Sharing out the kinetic energy in HeH₄⁵⁺ as an evenly spaced chain

Nuclei 1–5, of charges 1, 2, 1, 1, 1, are fixed on the z axis at 0, 0.5, 1, 1.5 and 2. An electron in ℝ³, at distances r₁, …, r₅ from them, has H = −½Δ − 1/r₁ − 2/r₂ − 1/r₃ − 1/r₄ − 1/r₅ in atomic units. How well do fragments of fewer than 5 nuclei bound its ground energy E from below?

Bounds are rounded outwards (lower ones down, upper ones up). Gaps, and the percentages of them closed, come from the printed bounds.

The point group is C∞v, and no two sites are equivalent. The distances are
site | to 1 | to 2 | to 3 | to 4 | to 5
1 | 0 | 0.5 | 1 | 1.5 | 2
2 | 0.5 | 0 | 0.5 | 1 | 1.5
3 | 1 | 0.5 | 0 | 0.5 | 1
4 | 1.5 | 1 | 0.5 | 0 | 0.5
5 | 2 | 1.5 | 1 | 0.5 | 0

If H is an average of Hamiltonians with charges on fewer sites, E is at least the average of their ground energies, since H's ground state is a trial state for each of these fragments. Single atoms do best with charge 6 each and the weights 1/6, 1/3, 1/6, 1/6 and 1/6, which gives E ≥ −18. For more sites, a search with linear programs picks weights, and charges in steps of 0.5. Beyond pairs it skips some sets of sites, favouring the most spread out. Pairs are certified in spheroidal coordinates, larger fragments by Birman–Schwinger.

With nearest-neighbour pairs:
−½Δ − 3/r₁ − 3/r₂ (sites 0.5 apart) ≥ −11.241, weight 1/3
−½Δ − 3/r₂ − 3/r₃ (sites 0.5 apart) ≥ −11.241, weight 1/3
−½Δ − 3/r₄ − 3/r₅ (sites 0.5 apart) ≥ −11.241, weight 1/3
The charges add up: (1/3)(3) = 1 on {1}; (1/3)(3) + (1/3)(3) = 2 on {2}; (1/3)(3) = 1 on {3}; (1/3)(3) = 1 on {4}; (1/3)(3) = 1 on {5}. So E ≥ −(1/3)(11.241) − (1/3)(11.241) − (1/3)(11.241) ≥ −11.241.

With all pairs:
−½Δ − 3/r₁ − 3/r₃ (sites 1 apart) ≥ −8.199, weight 1/3
−½Δ − 3/r₂ − 3/r₄ (sites 1 apart) ≥ −8.199, weight 1/3
−½Δ − 3/r₂ − 3/r₅ (sites 1.5 apart) ≥ −6.806, weight 1/3
The charges add up: (1/3)(3) = 1 on {1}; (1/3)(3) + (1/3)(3) = 2 on {2}; (1/3)(3) = 1 on {3}; (1/3)(3) = 1 on {4}; (1/3)(3) = 1 on {5}. So E ≥ −(1/3)(8.199) − (1/3)(8.199) − (1/3)(6.806) ≥ −7.735.

With triples:
−½Δ − 1.5/r₁ − 2/r₂ − 2.5/r₄ (sites 0.5, 1.5, 1 apart) ≥ −7.135, weight 2/25
−½Δ − 1.5/r₁ − 2.5/r₂ − 2.5/r₄ ≥ −8.366, weight 8/25
−½Δ − 2.5/r₁ − 2.5/r₃ − 1.5/r₅ (sites 1, 2, 1 apart) ≥ −7.370, weight 4/25
−½Δ − 2/r₂ − 1.5/r₃ − 1/r₅ (sites 0.5, 1.5, 1 apart) ≥ −5.468, weight 3/25
−½Δ − 2.5/r₂ − 1/r₃ − 2/r₅ ≥ −6.439, weight 3/25
−½Δ − 2.5/r₂ − 1.5/r₃ − 2/r₅ ≥ −7.523, weight 1/5
The charges add up: (2/25)(1.5) + (8/25)(1.5) + (4/25)(2.5) = 1 on {1}; (2/25)(2) + (8/25)(2.5) + (3/25)(2) + (3/25)(2.5) + (1/5)(2.5) = 2 on {2}; (4/25)(2.5) + (3/25)(1.5) + (3/25)(1) + (1/5)(1.5) = 1 on {3}; (2/25)(2.5) + (8/25)(2.5) = 1 on {4}; (4/25)(1.5) + (3/25)(1) + (3/25)(2) + (1/5)(2) = 1 on {5}. So E ≥ −(2/25)(7.135) − (8/25)(8.366) − (4/25)(7.370) − (3/25)(5.468) − (3/25)(6.439) − (1/5)(7.523) ≥ −7.361.

With quadruples:
−½Δ − 0.5/r₁ − 2/r₂ − 0.5/r₃ − 1.5/r₄ (sites 0.5, 1, 1.5, 0.5, 1, 0.5 apart) ≥ −5.231, weight 2/7
−½Δ − 1.5/r₁ − 2/r₂ − 1/r₃ − 2/r₄ ≥ −8.375, weight 2/7
−½Δ − 1/r₁ − 2/r₂ − 1/r₃ − 2.5/r₅ (sites 0.5, 1, 2, 0.5, 1.5, 1 apart) ≥ −7.104, weight 1/7
−½Δ − 1/r₁ − 2/r₂ − 1.5/r₃ − 2/r₅ ≥ −7.684, weight 1/7
−½Δ − 1/r₁ − 2/r₂ − 1.5/r₃ − 2.5/r₅ ≥ −8.112, weight 1/7
The charges add up: (2/7)(0.5) + (2/7)(1.5) + (1/7)(1) + (1/7)(1) + (1/7)(1) = 1 on {1}; (2/7)(2) + (2/7)(2) + (1/7)(2) + (1/7)(2) + (1/7)(2) = 2 on {2}; (2/7)(0.5) + (2/7)(1) + (1/7)(1) + (1/7)(1.5) + (1/7)(1.5) = 1 on {3}; (2/7)(1.5) + (2/7)(2) = 1 on {4}; (1/7)(2.5) + (1/7)(2) + (1/7)(2.5) = 1 on {5}. So E ≥ −(2/7)(5.231) − (2/7)(8.375) − (1/7)(7.104) − (1/7)(7.684) − (1/7)(8.112) ≥ −7.159.

All 5 nuclei together, with 20 Sturmian shells each, give −7.1067 ≤ E ≤ −7.1041 in 1.6 s. Gaps are measured from −7.1041.
fragments | site sets tried | lower | gap/(−E) | previous gap closed | added time
atoms | 5 | −18 | 153% | – | –
nearest-neighbour pairs | 4 | −11.241 | 58% | 62% | 60 ms
all pairs | 10 | −7.735 | 8.9% | 85% | 0.2 s
triples | 6 | −7.361 | 3.6% | 59% | 3.6 s
quadruples | 4 | −7.159 | 0.77% | 79% | 14 s

By weight, the chosen pairs are 1.17 apart, against 1.00 over all 10 pairs. Searching again without one pair takes −7.735 to −8.400 for {2,5}, −8.201 for {1,3} and −8.201 for {2,4}. The pair bound lets each fragment choose its own state, with these uncertified moments:
state | ⟨−½Δ⟩ | ⟨1/r⟩ at 1 | ⟨1/r⟩ at 2 | ⟨1/r⟩ at 3 | ⟨1/r⟩ at 4 | ⟨1/r⟩ at 5
{1,3}, charges 3, 3 | 4.27 | 2.08 | – | 2.08 | – | –
{2,4}, charges 3, 3 | 4.27 | – | 2.08 | – | 2.08 | –
{2,5}, charges 3, 3 | 3.93 | – | 1.79 | – | – | 1.79
all 5 | 3.3 | 1.49 | 2.37 | 2.03 | 1.29 | 0.817
On average they pay 4.16 of kinetic energy for 11.9 of attraction, where the real state pays 3.3 for 10.4.